Casimir bounds for Fe₅ as an edge-capped cubane

All 5 sites are Fe³⁺ (s = 5/2). H = Σ J Sᵢ·Sⱼ over 8 bonds (model values, cm⁻¹):
J = 20 on 1–3, 1–4, 1–5, 2–3, 2–4, 2–5
J = 10 on 1–2, 3–4
Bound E₀, the lowest of its 7776 energies, by splitting H into solvable pieces.

Bounds are rounded outwards (lower ones down, upper ones up). Gaps come from the printed bounds.

If H is a sum of pieces, E₀ is at least the sum of their lowest eigenvalues. S(A) sums the spins on the sites A, so S(A)² = Σ s(s+1) + 2Σ Sᵢ·Sⱼ. Two such spins of sizes a and b, coupled to c (written a ⊗ b → c), have S(A)·S(B) = [c(c+1) − a(a+1) − b(b+1)]/2. Images are under the 4 symmetries generated by (3 4) and (1 2).

Minimizing each bond, E₀ ≥ −2×10×(5/2)×(5/2 + 1) − 6×20×(5/2)×(5/2 + 1) = −1225. That would need S₁·S(2,3,4,5) = −4×8.75 = −35, below its minimum −27.5.

A star is a site with some of its neighbours. A linear program shares the couplings among stars:
  5 S₁·S(2,3,4,5) ≥ −5×(5/2)×(10 + 1) = −137.5; likewise S₂·S(1,3,4,5)
  10 S₁·S(3,4,5) ≥ −10×(5/2)×(15/2 + 1) = −212.5; likewise S₂·S(3,4,5)
  5 S₃·S(1,2,4) ≥ −5×(5/2)×(15/2 + 1) = −106.25; likewise S₄·S(1,2,3)
  5 S₅·S(1,2) ≥ −5×(5/2)×(5 + 1) = −75
Pairs in several pieces get their full J: 2×5 = 10 on 1–2, 3–4; 10 + 2×5 = 20 on 1–3, 1–5 (and pairs equivalent by symmetry). So E₀ ≥ −2×137.5 − 2×212.5 − 2×106.25 − 75 = −987.5. No weights do better: ⟨Sᵢ·Sⱼ⟩ = −6.25 on 1–2; −6.875 on 1–3, 1–4, 2–3, 2–4; −7.5 on 1–5, 2–5, 3–4 obeys all such inequalities at this energy. But it makes S(1,2,3,4)² = 35 + 2×(−6.25 − 4×6.875 − 7.5) = −47.5, below its minimum 0.

Adding triangles and tetrahedra:
  10 S₁·S(3,4,5) ≥ −10×(5/2)×(15/2 + 1) = −212.5; likewise S₂·S(3,4,5)
  5 S(1,2,3,4)² ≥ 0
  10 S₅·S(1,2) ≥ −10×(5/2)×(5 + 1) = −150
Pairs in several pieces get their full J: 2×10 = 20 on 1–3, 1–5 (and pairs equivalent by symmetry). Subtract the squares' s(s+1) terms, 20×8.75 = 175. So E₀ ≥ −2×212.5 − 150 − 175 = −750. Bicliques such as S(1,2)·S(3,4,5) gain nothing.

S(A)², S(B)² and S(A)·S(B) commute, so mixed pieces are solvable too, bonded or not:
  20 S(1,2)·S(3,4,5) + 5 S(1,2)² + 5 S(3,4,5)² is least at 5 ⊗ 15/2 → 5/2: 20×(−42.5) + 5×30 + 5×63.75 = −381.25
  −10 S₃·S₅ ≥ −10×(5/2)×(5/2) = −62.5; likewise S₄·S₅
Pairs in several pieces get their full J: 10 − 10 = 0 on 3–5 (and pairs equivalent by symmetry). Subtract the squares' s(s+1) terms, 25×8.75 = 218.75. So E₀ ≥ −381.25 − 2×62.5 − 218.75 = −725.

Any state's mean energy bounds E₀ from above. A collinear state with 3, 4, 5 down frustrates 1–2, 3–4 and gives −6×125 + 2×62.5 = −625. In a coupled state Sᵢ acts as gᵢS(A) (projection theorem), with g = 1 at first. Joining A to B adds the energy K times the product S(A)·S(B), where K = Σ J gᵢgⱼ over the bonds between them:
  Align S(1,2) to 5: g = 1/2, inner bonds 10×6.25 = 62.5.
  Align S(3,4,5) to 15/2: g = 1/3, inner bonds 10×6.25 = 62.5.
  S(1,2) with S(3,4,5), 5 ⊗ 15/2 → 5/2: product (8.75 − 30 − 63.75)/2 = −42.5, K = 6×20×(1/3)×(1/2) = 20, energy −850.
So E₀ ≤ 2×62.5 − 850 = −725, with S = 5/2.

method | certified E₀ | relative gap to −725.00
8 bonds | ≥ −1225.00 | 69%
+ 31 stars | ≥ −987.50 | 36%
+ 6 triangles and tetrahedra | ≥ −750.00 | 3.4%
+ 6 bicliques | ≥ −750.00 | 3.4%
3 pieces as above | ≥ −725.00 | 0
SDP, ⟨O†O⟩ ≥ 0 for O linear in the spins (5 moments, <0.1 s) | ≥ −875.01 | 21%
SDP, O quadratic (27 moments, <0.1 s) | ≥ −725.001 | <0.001%
collinear | ≤ −625.00 | 14%
coupled | ≤ −725.00 | 0

The bounds meet: E₀ = −725 cm⁻¹ exactly, and the coupled state minimizes every piece of the last split at once.